Magnetization curves of an Ising model on the star lattice, with J₁, J₂, J₄ and J₅

The infinite star lattice has sites (0,−5), (−5,0), (5,0), (3,1), (1,3), (0,5), repeated with periods (4,4) and (−4,8), with metric R² = x² + xy + y². Each site has a spin σ = ±1, and H = Σ J σᵢσⱼ, counting each pair once, with couplings labelled by symmetry class.

class | R² | example | pairs per site
1 | 3 | (5,0) to (3,1) | 1
2 | 4 | (3,1) to (1,3) | 1/2
4 | 25 | (5,0) to (0,5) | 1
5 | 27 | (7,0) to (1,3) | 1

Bound the least energy per site E₀ at each magnetization M from 0 to 1, for (J₁, J₂, J₄, J₅) = (5, 3, 1, 1), (6, −6, 2, 3), (5, −2, −1, −2), (10, 6, −1, 1) and (−4, 1, 1, 1).

With spatial averages M = ⟨σ⟩ and C = ⟨σᵢσⱼ⟩, the energy per site is E = J₁C₁ + (1/2)J₂C₂ + J₄C₄ + J₅C₅. An inequality that holds in every state of a small cluster can be averaged over all the cluster's symmetry images. That makes it a linear constraint on these moments in any configuration, periodic or not. Below, a, b, c, … are the values on a cluster's sites, in order, and brackets give the classes of their pairs. Coexisting domains of two structures attain the chord between their points (M, E). Kanamori's method proves a chord to be E₀ by writing E minus the chord as a sum of nonnegative terms.

For (5, 3, 1, 1), E = 5C₁ + (3/2)C₂ + C₄ + C₅. A search of periodic cells suggests these structures, with moments (M, C₁, C₂, C₄, C₅):
I: σ = −1 only at (3,−4), (−1,−3), (4,−1), (5,0), (−4,1), (1,3), (−3,4), (7,5), (0,7), with periods (12,0), (0,12) (18-site cell); (0, −1/3, −1, −1, −1/3); E = −9/2
II: σ = −1 only where 3x + y ≡ 1, 7 mod 8 (12-site cell); (1/3, −1/3, −1/3, −1/3, −1/3); E = −17/6
III: σ = +1 everywhere; (1, 1, 1, 1, 1); E = 17/2

On the pair a (5,0), b (0,5) [in class 4], L₁ = ⟨(1−a)(1−b)⟩ = 1 − 2M + C₄ ≥ 0.
On (3,1), (1,3) [in class 2], L₂ = ⟨(1−a)(1−b)⟩ = 1 − 2M + C₂ ≥ 0.
On the equilateral triangle a (4,−3), b (7,0), c (1,3) [all pairs in class 5], ⟨(a+b+c)²⟩ = 3 + 6C₅ ≥ 1, as the sum is odd, so L₃ = 1 + 3C₅ ≥ 0.
On (4,−1), (5,0), (3,1) [all pairs in class 1], (a+b+c)² ≥ 1 gives L₄ = 1 + 3C₁ ≥ 0.
Chord I–II is exact, as E − (5M − 9/2) = L₁ + (3/2)L₂ + (1/3)L₃ + (5/3)L₄ ≥ 0.
On (7,0), (1,3) [in class 5], L₅ = ⟨(1−a)(1−b)⟩ = 1 − 2M + C₅ ≥ 0.
On (5,0), (3,1) [in class 1], L₆ = ⟨(1−a)(1−b)⟩ = 1 − 2M + C₁ ≥ 0.
Chord II–III is exact, as E − (17M − 17/2) = L₁ + (3/2)L₂ + L₅ + 5L₆ ≥ 0.

So in a field, with energy E − hM, M = 0 for 0 < h < 5, M = 1/3 for 5 < h < 17 and M = 1 for h > 17. A linear program at fixed M also bounds E₀, starting from the range that the one-site moment leaves each term alone (Fréchet's inequalities). The table gives its bound at the M of I and II as larger clusters are admitted, and the worst gap there, relative to the 9/2 by which I beats a random arrangement with the same M, which has E = 0.

M | 0 | 1/3 | gap
each term alone (Fréchet) | −17/2 | −17/6 | 89%
plus L on ≤ 3 sites | −9/2 | −17/6 | 0

For (6, −6, 2, 3), E = 6C₁ − 3C₂ + 2C₄ + 3C₅. The candidates are:
IV: σ = +1 only where x + y ≡ 0 mod 2 (6-site cell); (−1/3, −1/3, 1, −1/3, −1/3); E = −20/3
V: σ = −1 only where y ≡ 0 mod 2 (6-site cell); (1/3, −1/3, 1, −1/3, −1/3); E = −20/3
III: M = 1, E = 8

On a (5,0), b (7,0), c (1,3), d (0,5) [cd in class 1; ab in 2; da in 4; bc in 5], one of a = b, b ≠ c, c ≠ d, d ≠ a must fail. Their failure rates obey (1 − C₂)/2 + (1 + C₅)/2 + (1 + C₁)/2 + (1 + C₄)/2 ≥ 1, or L₇ = 2 + C₁ − C₂ + C₄ + C₅ ≥ 0.
Chord IV–V is exact, as E + 20/3 = (1/3)L₃ + (4/3)L₄ + 2L₇ + (1 − C₂) ≥ 0.
Chord V–III is exact, as E − (22M − 14) = 2L₁ + 3L₅ + 6L₆ + 3(1 − C₂) ≥ 0.
So M = 1/3 for 0 < h < 22 and M = 1 for h > 22.

For (5, −2, −1, −2), E = 5C₁ − C₂ − C₄ − 2C₅. The candidates are:
VI: σ = −1 only where x + y ≡ 0, 3, 5 mod 8 (12-site cell); (0, −1/3, −1/3, 1, 1); E = −13/3
VII: σ = −1 only at (−1,−3), (4,−3), (−5,0), (7,0), (3,1), (−4,3), (1,3), (1,8), with periods (8,8), (−8,16) (24-site cell); (1/3, −1/3, 1/3, 2/3, 2/3); E = −4
VIII: σ = −1 only at (−1,−3), (4,−3), (7,0), (−4,3), (1,3), (1,8), with periods (8,8), (−8,16) (24-site cell); (1/2, 0, 0, 1, 1); E = −3
III: M = 1, E = 1

On the sites of L₇, one of a = b, b = c, c ≠ d, d = a must fail. Their failure rates obey (1 − C₂)/2 + (1 − C₅)/2 + (1 + C₁)/2 + (1 − C₄)/2 ≥ 1, or L₈ = 2 + C₁ − C₂ − C₄ − C₅ ≥ 0.
On a (5,0), b (7,0), c (3,1), d (8,1), e (1,3), f (8,3), g (0,5), k (0,7), add these lines, whose means follow the arrows:
  2ac + bd + eg → 4C₁
  −(ab + ce + df + gk) → −4C₂
  −(ag + cd) → −2C₄
  −2(af + be + ck) → −6C₅
  dg − fk → 0, in a further class 8′, with R² = 48
Over 2⁸ states the least sum is −8, so L₉ = 4 + 2C₁ − 2C₂ − C₄ − 3C₅ ≥ 0.
On a (4,−1), b (5,0), c (7,0), d (3,1), e (8,1), f (1,3), g (8,3), k (0,5), l (0,7), add:
  −3(c + f) − 6(a + b + d) → −24M
  14bd + 6(ab + ad) + 4(ce + fk) → 34C₁
  bc + df → 2C₂
  −4(bk + de) → −8C₄
  −4(bg + cf + dl) → −12C₅
  3(ac + af) + bf + cd − 4(be + dk) → 0, in a further class 3, with R² = 13
  4ek − 4gl → 0, in class 8′
Over 2⁹ states the least sum is −32, so L₁₀ = 16 − 12M + 17C₁ + C₂ − 4C₄ − 6C₅ ≥ 0.
Chord VI–VII is exact, as E − (M − 13/3) = (5/6)L₄ + (1/4)L₈ + (5/12)L₉ + (1/12)L₁₀ ≥ 0.
Chord VII–VIII is exact, as E − (6M − 6) = (5/2)L₆ + (1/4)L₈ + (5/12)L₉ + (1/12)L₁₀ ≥ 0.
Chord VIII–III is exact, as E − (8M − 7) = 4L₆ + L₈ + (1 − C₅) ≥ 0.
So M = 0 for 0 < h < 1, M = 1/3 for 1 < h < 6, M = 1/2 for 6 < h < 8 and M = 1 for h > 8. At M = 0 the linear program's bound, with Fréchet's inequalities always kept, drops from −13/3 to −6 without L₄. No other single L matters there.

For (10, 6, −1, 1), E = 10C₁ + 3C₂ − C₄ + C₅. The candidates are:
IX: σ = −1 only where 2x + y ≡ 4, 5 mod 6 (6-site cell); (0, −1/3, −1, 1/3, −1/3); E = −7
X: σ = −1 only where y ≡ 3 mod 4 (6-site cell); (1/3, −1/3, −1/3, 1/3, −1/3); E = −5
XI: σ = −1 only where 8x + y ≡ 1, 31, 32, 35 mod 36 (18-site cell); (5/9, 1/9, 1/9, 7/9, 1/9); E = 7/9
XII: σ = −1 only at (7,−7), (−8,−3), (−4,3), (1,3), (11,4), (1,8), with periods (20,−4), (4,16) (42-site cell); (5/7, 3/7, 3/7, 1, 3/7); E = 5
III: M = 1, E = 13

On a (5,0), b (7,0), c (3,1), d (1,3), e (0,5), add:
  −(a + b + c + d) → −4M
  2de + ac → 3C₁
  ab + cd → 2C₂
  −2ae → −2C₄
  bd → C₅
  bc − ad → 0, in class 3
Over 2⁵ states the least sum is −4, so L₁₁ = 4 − 4M + 3C₁ + 2C₂ − 2C₄ + C₅ ≥ 0.
Chord IX–X is exact, as E − (6M − 7) = 2L₂ + (1/6)L₃ + (17/6)L₄ + (1/2)L₁₁ ≥ 0.
On (5,0), (3,1), (0,5) [ab in 1; bc in 3; ac in 4], (a+b−c)² ≥ 1 gives 1 + C₁ − C₄ − C₃ ≥ 0. On a (4,−3), b (4,−1), c (5,0), d (7,0), e (3,1), f (1,3) [bc, be, ce in 1; ab, cd, ef in 2; ac, ae, bd, bf, cf, de in 3; ad, af, df in 5], ⟨(a+b+c+d+e+f−3)²⟩ = 15 − 36M + 6C₁ + 6C₂ + 6C₅ + 12C₃ ≥ 1, so 7 − 18M + 3C₁ + 3C₂ + 3C₅ + 6C₃ ≥ 0. Adding these two with weights 6 and 1 cancels C₃ and leaves L₁₂ = 13 − 18M + 9C₁ + 3C₂ − 6C₄ + 3C₅ ≥ 0.
Chord X–XI is exact, as E − (26M − 41/3) = (5/2)L₂ + (1/2)L₅ + (17/2)L₆ + (1/6)L₁₂ ≥ 0.
On a cluster of 13 sites, optimized weights (not listed), checked on all 2¹³ states, give L₁₃ = 45 − 62M + 27C₁ + 12C₂ − 20C₄ + 6C₅ ≥ 0.
Chord XI–XII is exact, as E − ((133/5)M − 14) = (12/5)L₂ + (7/10)L₅ + (173/20)L₆ + (1/20)L₁₃ ≥ 0.
Chord XII–III is exact, as E − (28M − 15) = 3L₂ + L₅ + 10L₆ + (1 − C₄) ≥ 0.
So M = 0 for 0 < h < 6, M = 1/3 for 6 < h < 26, M = 5/9 for 26 < h < 133/5, M = 5/7 for 133/5 < h < 28 and M = 1 for h > 28. At M = 0 the linear program's bound drops from −7 to −22/3 without L₃, −38/3 without L₄ and −23/3 without L₁₁. No other single L matters there.

For (−4, 1, 1, 1), E = −4C₁ + (1/2)C₂ + C₄ + C₅. The candidates are:
XIII: σ = −1 only where x + y ≡ 0, 1, 7 mod 8 (12-site cell); (0, 1, −1/3, −1/3, −1/3); E = −29/6
XIV: σ = −1 only at (1,−16), (0,−5), (5,−5), (1,−4), (3,−4), (−1,−3), (4,−3), (11,−3), (−8,−1), (−7,0), (19,0), (−16,1), (−9,1), (1,3), (8,3), (−1,4), (9,4), (0,5), (7,5), (−7,7), (−9,8), (−8,9), (−3,11), (0,19), with periods (12,12), (−12,24) (54-site cell); (1/9, 1, −13/27, −13/27, −1/27); E = −257/54
XV: σ = −1 only at (−4,−9), (−3,−8), (0,−5), (1,−4), (−1,−3), (−8,−1), (9,−1), (−7,0), (7,0), (−9,1), (8,1), (15,1), (1,3), (−1,4), (0,5), (5,7), (3,8), (4,9), with periods (−8,16), (20,8) (48-site cell); (1/4, 1, −1/2, −1/2, 1/6); E = −55/12
XVI: σ = −1 only at (0,−5), (1,−4), (−1,−3), (1,3), (−1,4), (0,5), with periods (8,8), (−8,16) (24-site cell); (1/2, 1, 0, 0, 0); E = −4
III: M = 1, E = −3/2

On a (5,0), b (3,1), c (1,3), d (0,5) [ab, cd in 1; bc in 2; da in 4], one of a = b, b = c, c = d, d ≠ a must fail. Their failure rates obey 2(1 − C₁)/2 + (1 − C₂)/2 + (1 + C₄)/2 ≥ 1, or L₁₄ = 2 − 2C₁ − C₂ + C₄ ≥ 0.
On a (1,3), b (0,5), c (5,0), d (7,0) [ab in 1; cd in 2; bc in 4; da in 5], one of a = b, b ≠ c, c ≠ d, d ≠ a must fail. Their failure rates obey (1 − C₁)/2 + (1 + C₄)/2 + (1 + C₂)/2 + (1 + C₅)/2 ≥ 1, or L₁₅ = 2 − C₁ + C₂ + C₄ + C₅ ≥ 0.
On a (4,−3), b (5,0), c (7,0), d (3,1), e (1,3), add:
  −(b + d) − 2(a + c + e) → −8M
  −4bd → −4C₁
  3(bc + de) → 6C₂
  2(ac + ae + ce) → 6C₅
  ab + ad − (be + cd) → 0, in class 3
Over 2⁵ states the least sum is −8, so L₁₆ = 4 − 4M − 2C₁ + 3C₂ + 3C₅ ≥ 0.
Chord XIII–XIV is exact, as E − ((2/3)M − 29/6) = (1/2)L₁₄ + (1/2)L₁₅ + (1/6)L₁₆ + (13/6)(1 − C₁) ≥ 0.
On a cluster of 15 sites, optimized weights (not listed), checked on all 2¹⁵ states, give L₁₇ = 22 − 20M − 8C₁ + 16C₂ + 5C₄ + 9C₅ ≥ 0.
Chord XIV–XV is not proved: E − ((19/15)M − 74/15) = (27/40)L₁₄ + (1/5)L₁₅ + (23/120)L₁₆ + (1/40)L₁₇ + (28/15)(1 − C₁) ≥ 0 falls 1/30 short, at moments (1/6, 1, −5/9, −5/9, 1/9) for which no structure was found.
Chord XV–XVI is exact, as E − ((7/3)M − 31/6) = (1/2)L₁ + (1/2)L₁₄ + (1/3)L₁₆ + (7/3)(1 − C₁) ≥ 0.
Chord XVI–III is exact, as E − (5M − 13/2) = L₁ + (1/2)L₂ + L₅ + 4(1 − C₁) ≥ 0.
So M = 0 for 0 < h < 2/3, M = 1/2 for 7/3 < h < 5 and M = 1 for h > 5. This leaves out the structures next to an unproved chord. At M = 0 the linear program's bound drops from −29/6 to −31/6 without L₁₄ and −5 without L₁₅. No other single L matters there.

The searches whose results were kept took 2 s.